One- and two-photon Jaynes–Cummings model: fifth level of a sector

A doublet (σz = ±1, σ₊ = σ₋† = |↑⟩⟨↓|) couples to an untruncated oscillator a. In units of a's quantum,
H = a†a + σz + 0.2(a²σ₊ + a†²σ₋) + 0.8(aσ₊ + a†σ₋).
Enclose the fifth-lowest eigenvalue E among the states that H connects to |1,↓⟩ (one quantum).

Bounds are rounded outwards (lower ones down, upper ones up). Gaps come from the printed numbers.

a²σ₊ annihilates |1,↓⟩, and aσ₊ and a†²σ₋ alternately generate |1,↓⟩, |0,↑⟩, |2,↓⟩, |1,↑⟩, |3,↓⟩, …. In this chain d(n) = ⟨n|H|n⟩ and β(n) = ⟨n−1|H|n⟩², counting sites from 0.
|j+1,↓⟩: d(2j) = (j+1) − 1 = j, β(2j) = 0.04j(j+1).
|j,↑⟩: d(2j+1) = j + 1, β(2j+1) = 0.64(j+1).
Thus d = 0, 1, 1, 2, 2, 3, 3, 4, … and β = 0, 0.64, 0.08, 1.28, 0.24, 1.92, 0.48, 2.56, ….

For any weight q > 0, a link can lower the energy by at most qψ(n)² + (β/q)ψ(n−1)², by a completed square. So H ≥ diag R, with R(n) = d(n) − q(n) − β(n+1)/q(n+1) and q(0) = 0. For the tail, q(2j) = 0.32(j+1) and q(2j+1) = 0.5(j+1) give, for n ≥ 1,
R(2j) = j − 0.32(j+1) − 1.28 = 0.68j − 1.6,
R(2j+1) = j + 1 − 0.5(j+1) − 0.125(j+1) = 0.375j + 0.375.
Beyond site 13, R(n) ≥ R(15) = 3 ≥ x = 1.627, so there the pivots of H − x, eliminated inwards by p(n) = d(n) − x − β(n+1)/p(n+1), are at least q(n). From q(14) = 2.56, rounding down:
p(13): 5.373 − 2.24/2.56 → 4.498
p(12): 4.373 − 4.48/4.498 → 3.377
p(11): 4.373 − 1.68/3.377 → 3.875
p(10): 3.373 − 3.84/3.875 → 2.382
p(9): 3.373 − 1.2/2.382 → 2.869
p(8): 2.373 − 3.2/2.869 → 1.257
p(7): 2.373 − 0.8/1.257 → 1.736
p(6): 1.373 − 2.56/1.736 → −0.102
p(5): 1.373 + 0.48/0.102 → 6.078
p(4): 0.373 − 1.92/6.078 → 0.057
p(3): 0.373 − 0.24/0.057 → −3.838
p(2): −0.627 + 1.28/3.838 → −0.294
p(1): −0.627 + 0.08/0.294 → −0.355
p(0): −1.627 + 0.64/0.355 → 0.175
With four negative pivots, Sylvester's law of inertia allows at most four levels below x, so E ≥ 1.627.

Cutting the chain after site 13 can only raise each level (Ritz). At x = 1.63, rounding up:
p(13): 5.37 → 5.37
p(12): 4.37 − 4.48/5.37 → 3.536
p(11): 4.37 − 1.68/3.536 → 3.895
p(10): 3.37 − 3.84/3.895 → 2.385
p(9): 3.37 − 1.2/2.385 → 2.867
p(8): 2.37 − 3.2/2.867 → 1.254
p(7): 2.37 − 0.8/1.254 → 1.733
p(6): 1.37 − 2.56/1.733 → −0.107
p(5): 1.37 + 0.48/0.107 → 5.856
p(4): 0.37 − 1.92/5.856 → 0.043
p(3): 0.37 − 0.24/0.043 → −5.211
p(2): −0.63 + 1.28/5.211 → −0.384
p(1): −0.63 + 0.08/0.384 → −0.421
p(0): −1.63 + 0.64/0.421 → −0.109
Five are negative, so E < 1.63.

Likewise, with more digits and enough sites to converge, for levels 1 to 6:
level | uncoupled | lower | upper
1 | 0 | −0.4647 | −0.4646
2 | 1 | 0.1802 | 0.1803
3 | 1 | 0.8834 | 0.8835
4 | 2 | 1.4636 | 1.4637
5 | 2 | 1.6284 | 1.6285
6 | 3 | 2.3688 | 2.3689
Levels 4 and 5 stay at least 0.164 apart.

Levels 4 to 6 have the mean spacing D ≈ 0.453. Each row is a separate certificate, whose pivots keep more digits than the worked ones.
last site kept | lower (pivots) | upper (chain cut there) | gap/D | time
4 | 0.44 (tail) | 2.94 | 5.5 | 3 ms
6 | 1.12 (tail) | 2.64 | 3.4 | 4 ms
8 | 1.60 | 1.73 | 0.29 | 3 ms
11 | 1.6276 | 1.6297 | 0.0046 | 4 ms
14 | 1.6284481 | 1.6284582 | 2.2e-5 | 4 ms
17 | 1.628452005 | 1.628452023 | 4.0e-8 | 5 ms
(tail): set by the least R further out.

The uncertified eigenvector's largest weights are 32% on |4,↓⟩, 27% on |3,↑⟩ and 14% on |5,↓⟩, with ⟨a†a⟩ ≈ 3.55 and ⟨σz⟩ ≈ −0.264.